Delsarte–Yudin and Cohn–Woo three-point bounds for 10 axes on ℝP³ with the Riesz repulsion 1/r⁵

N = 10 undirected axes in ℝ⁴ act as classical particles. Two at an angle θ have the distance r = sin θ. (As unit quaternions they are orientations of a rigid body, and θ is half the rotation angle.) The energy E sums 1/r⁵ over all 45 pairs, and E₀ is its minimum.

Bounds are rounded outwards (lower ones down, upper ones up). The percentages that pairs and triples leave or close come from the printed bounds.

With t = cos²θ, a pair has f(t) = 1/(1 − t)^(5/2). The zonal polynomials of ℝP³ are P₁ = (4t − 1)/3, P₂ = (16t² − 12t + 1)/5, P₃ = (64t³ − 80t² + 24t − 1)/7, P₄ = (256t⁴ − 448t³ + 240t² − 40t + 1)/9, … By the addition theorem, each structure factor S_k = 1 + (1/5) Σ_pairs P_k(t) is a sum of squares. For h = Σ c_k P_k,
E = 50 c₀ − 5 h(1) + Σ_pairs (f − h) + 5 Σ_(k≥1) c_k S_k,
so E₀ ≥ 50 c₀ − 5 h(1) if h ≤ f and c₁, c₂, … ≥ 0.

Where should h touch f? The uniform moments are ⟨t^j⟩ = 1/4, 1/8, … If S₁ to S_m vanished, a particle's 9 partners would have Σ t^j = 10⟨t^j⟩ − 1 = 3/2, 1/4, … up to j = m. Rule m, the Gauss or Radau quadrature for these sums, puts w partners at each root t of a polynomial. As f's derivatives are nonnegative, its Hermite interpolant there is an h ≤ f. Each has c_k ≥ 0, and proves E₀ ≥ 5 Σ w f. The last column is the rule's own 1 + Σ w P_(m+1)(t), which no real configuration can make negative. All entries are calculated from the unrounded t and w.
m | polynomial | t (w) | f(t) | lower bound | S_(m+1)
1 | 6t − 1 | 1/6 (9) | 1.577 | 70.984 | 0
The rule for m = 2 is the same. Rule 1 has S₃ = 2.4, S₄ = 0.12, S₅ = 1.1, S₆ = 1.5, S₇ = 0.34, and nothing negative up to k = 12, so by duality those degrees add nothing.

The tangent at t = 0.15 is, to 4 decimals,
h = 1.5012 + 4.4154(t − 0.15)
= 0.8389 + 4.4154t
= 1.9428 + 3.3116 P₁.
Here f − h = (t − 0.15)² f⁽²⁾(ξ)/2 ≥ 0, h(1) = 5.2544 and E₀ ≥ 70.86.

Rule 1 needs equiangular axes with Σ_z (x·z)(z·y) = (5/2) x·y. Among the 8 triangles on a pair, positive minus negative products of cosines would number (1/2)/√t = 1.2247, so 4.6124 would be positive, which isn't an integer. About one particle, each of its partners would see others at azimuthal cosines 0.29 (×4.612), −0.69 (×3.388), so (from the unrounded values) their structure factors on S² would start 0, 0, 0, 0, 3.78, 1.19, −0.71, first negative at k = 7.

For three distinct particles x, y, z let u = x·y, v = x·z, p = y·z − uv and q = (1 − u²)(1 − v²). The zonal polynomials of the azimuths about x become Q₀ = 1, Q₁ = p, Q₂ = (3p² − q)/2, Q₃ = (5p³ − 3pq)/2, Q₄ = (35p⁴ − 30p²q + 3q²)/8, Q₅ = (63p⁵ − 70p³q + 15pq²)/8, … Averaged over triples, for i, j of the parity of k, M_k[i, j] = 8⟨u^i v^j Q_k⟩ + ⟨u^(i+j) (1 − u²)^k⟩ is positive semidefinite, by the same addition theorem, and the Gram determinant requires q ≥ p². A semidefinite program adds this up to total degree D, and interval arithmetic verifies its bound.
D | moments | nearest shells t (w) with w > 0.06, uncertified | lower bound | seconds
8 | 14 | 0.17 (9) | no gain | 0.2
12 | 33 | 0.17 (9) | no gain | 0.5
16 | 63 | 0 (0.5), 0.17 (3.6), 0.18 (4.9) | 71.637 | 1.6
20 | 107 | 0.0003 (0.4), 0.03 (0.1), 0.17 (4.2), 0.19 (4.2) | 71.677 | 14

The best of 1000 numerical descents has, numerically, 2 kinds of site (6 + 4). Its pairs lie at t = 0.029 (×3), 1/9 (×6), 0.172 (×12), 0.195 (×24), where f = 1.075, 1.342, 1.605, 1.719 (at the unrounded t). Its verified energy gives 71.677 ≤ E₀ ≤ 71.810. Pairs alone leave 1.2% of the upper bound. Triples close 0% of that at D = 8, 0% at D = 12, 79.1% at D = 16 and 83.9% at D = 20, leaving 0.19%.

At D = 16 the gain over pairs (uncertified) falls to 52% without M₁ and 94% without M₃. It stays above 95% without any one of q ≥ p², M₀, M₂, M₄ and M₅. These tests don't cover the other constraints. At D = 20, S₁ to S₃ are 0.00079, 0.053, 2.2 in the relaxed optimum and 1.2×10⁻⁵, 0.061, 2.2 in the trial. On the trial, the certificate's slack comes from penalized triangles (27%), M₃ (26%), M₁ (25%), M₂ (21%) and smaller terms (1%). No pair's slack can exceed the gap, so interval bounds on it show that a ground state has every r in [0.41, 0.43] or [0.69, 1].